Ground-state bootstrap of two coupled Kerr oscillators and one linear mode

Bosonic modes a, b and c have, with no cut-off on the number of quanta,
  H = a†²a² − 2a†a + b†²b² − 2b†b + 2c†c + 0.25(a†b† + ab) + 0.25(b†c† + bc) + 0.25(a†c† + ac).
Bound its lowest eigenvalue E₀ on both sides.

Bounds, including derived ones, are rounded outwards (lower ones down, upper ones up). Widths, growth factors and percentages come from the printed numbers.

Means are taken in a ground state, averaged over (a, b, c) → (−a, −b, −c), (a, b) → (b, a) and complex conjugation, so they are real. The equations of motion are
  [a, H] = 2a†a² − 2a + 0.25b† + 0.25c†
  [b, H] = 2b†b² + 0.25a† − 2b + 0.25c†
  [c, H] = 0.25a† + 0.25b† + 2c
Stationarity, ⟨[O, H]⟩ = 0, gives
  O = a²: 4⟨a†a³⟩ − 2⟨a²⟩ + 0.5⟨b†a⟩ + 0.5⟨c†a⟩ = 0
  O = ab: 2⟨a†a²b⟩ + 2⟨b†ab²⟩ + 0.25⟨a†a⟩ − 4⟨ab⟩ + 0.25⟨c†a⟩ + 0.25⟨b†b⟩ + 0.25⟨c†b⟩ + 0.25 = 0
  O = c²: 0.5⟨c†a⟩ + 0.5⟨c†b⟩ + 4⟨c²⟩ = 0
  O = bc: 2⟨b†b²c⟩ + 0.25⟨b†a⟩ + 0.25⟨c†a⟩ + 0.25⟨b†b⟩ + 0.25⟨c†c⟩ + 0.25 = 0
  O = ac: 2⟨a†a²c⟩ + 0.25⟨a†a⟩ + 0.25⟨b†a⟩ + 0.25⟨c†b⟩ + 0.25⟨c†c⟩ + 0.25 = 0
No operator lowers the ground energy, so ⟨O†[H, O]⟩ ≥ 0:
  O = a: −2⟨a†²a²⟩ + 2⟨a†a⟩ − 0.25⟨ab⟩ − 0.25⟨ac⟩ ≥ 0
  O = a†: 2⟨a†²a²⟩ + 2⟨a†a⟩ + 0.25⟨ab⟩ + 0.25⟨ac⟩ − 2 ≥ 0
  O = c: −0.25⟨ac⟩ − 0.25⟨bc⟩ − 2⟨c†c⟩ ≥ 0
  O = c†: 0.25⟨ac⟩ + 0.25⟨bc⟩ + 2⟨c†c⟩ + 2 ≥ 0
  O = a†a: −0.25⟨ab⟩ − 0.25⟨ac⟩ ≥ 0
  O = a†b: 2⟨a†²b†a²b⟩ − 2⟨a†b†²ab²⟩ − 0.25⟨a†a²b⟩ + 4⟨a†b†ab⟩ − 0.25⟨a†abc⟩ + 0.25⟨b†ab²⟩ + 0.25⟨b†abc⟩ − 2⟨b†²b²⟩ − 0.5⟨ab⟩ − 0.25⟨bc⟩ ≥ 0

For a short certificate, H equals −5.6 + Σ v†Gv, where the positive pivots of G's Gaussian elimination show that it is a sum of squares:
  v = (ab, b†b, a†a, 1), G = [0.15, 0, 0, 0.242; 0, 1, −0.075, −1.5365; 0, −0.075, 1, −1.5365; 0.242, −1.5365, −1.5365, 5.528], pivots ≈ 0.15, 1.0, 0.99, 0.033
    v†Gv = a†²a² + b†²b² − 2.073a†a + 0.242(a†b† + ab) − 2.073b†b + 5.528
  v = (c, b, a, b†, a†), G = [2, 0, 0, 0.25, 0.25; 0, 0.037, −0.031, 0, 0.004; 0, −0.031, 0.037, 0.004, 0; 0.25, 0, 0.004, 0.036, 0.031; 0.25, 0.004, 0, 0.031, 0.036], pivots ≈ 2.0, 0.037, 0.011, 0.0033, 0.0026
    v†Gv = 0.073a†a + 0.008(a†b† + ab) + 0.25(a†c† + ac) + 0.073b†b + 0.25(b†c† + bc) + 2c†c + 0.072
So E₀ ≥ −5.6. With squares only, the optimum has ⟨(a†a − 1)(a†a − 2)⟩ = −0.14, which no whole number of quanta allows. Imposing the sign of such products, near the mean numbers that diagonalization gives for the Kerr modes and their total, closes 29% of its distance from the best upper bound found below.

By themselves, squares O†O with O above weight 2 add nothing, since their leading terms can't cancel. They count in the rows that impose both ⟨O†O⟩ ≥ 0 and ⟨O†[H, O]⟩ ≥ 0, which do not use the products. The weights are 1 for a and b and 2 for c. The table has the least and greatest ⟨H⟩ that the constraints allow, for all O up to a weight, from exactly checked semidefinite duals. The width between them is relative to 2.01, the best upper bound's gain over the best coherent state, whose energy is about −2.674.

constraints | free moments | lower | upper | width | seconds
squares only | 19 | −4.980 | none | — | 0.06
squares and such products | 19 | −4.895 | none | — | 0.1
both, weight 2 | 28 | −4.98 | −1.30 | 1.8 | 0.2
both, weight 3 | 84 | −4.89 | −4.17 | 0.36 | 0.8
both, weight 4 | 201 | −4.68825 | −4.46 | 0.11 | 12

A trial state with 18 oscillator states a mode gives E₀ ≤ −4.68796. With constraints left out at weight 3, each bound's distance from the opposite end of the best interval, [−4.68825, −4.68796], grows by the factor in brackets:

restriction | lower | upper
O above weight 2 only annihilates | −4.98 (×1.4) | −1.30 (×6.5)
O above weight 2 has at most one creation operator | −4.96 (×1.3) | −1.33 (×6.5)
no O above weight 2 mixes modes | −4.97 (×1.4) | −3.77 (×1.8)
⟨O†[H, O]⟩ ≥ 0 only to weight 2, stationarity kept | −4.92 (×1.1) | −1.34 (×6.5)
⟨O†O⟩ only to weight 2 | −4.94 (×1.2) | −4.12 (×1.1)

With ⟨H⟩ at most the trial state's energy, the constraints bound other means, beside uncertified values.

mean of | certified at weight 3 | an optimum with squares only
a†a | [1.32, 1.79] | 1.59
c†c | [0.031, 0.075] | 0.085
a†²a² | [0.54, 1.55] | 1.04
a†² + a² | [−0.7, 0.4] | −0.14
a†b + b†a | [−0.5, 1.5] | 0.26
a†b† + ab | [−2.7, −0.7] | −2.10
a†b†ab | [1.8, 3.4] | 2.62

The best coherent state, rounded to a = −1.1i, b = −1.1i and c = −0.3i, gives E₀ ≤ −2.666. On the Fock states |1, 1, 0⟩, |1, 2, 1⟩, |2, 1, 1⟩, |2, 2, 0⟩, |3, 3, 0⟩,
  H = [−4, 0.25√2, 0.25√2, 0.5, 0; 0.25√2, −2, 0, 0, 0; 0.25√2, 0, −2, 0, 0; 0.5, 0, 0, −4, 0.75; 0, 0, 0, 0.75, 0],
and the vector (−0.97, 0.13, 0.13, 1, −0.16) gives E₀ ≤ −4.609. The ratio ⟨a†²a²⟩/⟨a†a⟩² is in [0.16, 0.89], so the number distribution is narrower than Poisson's.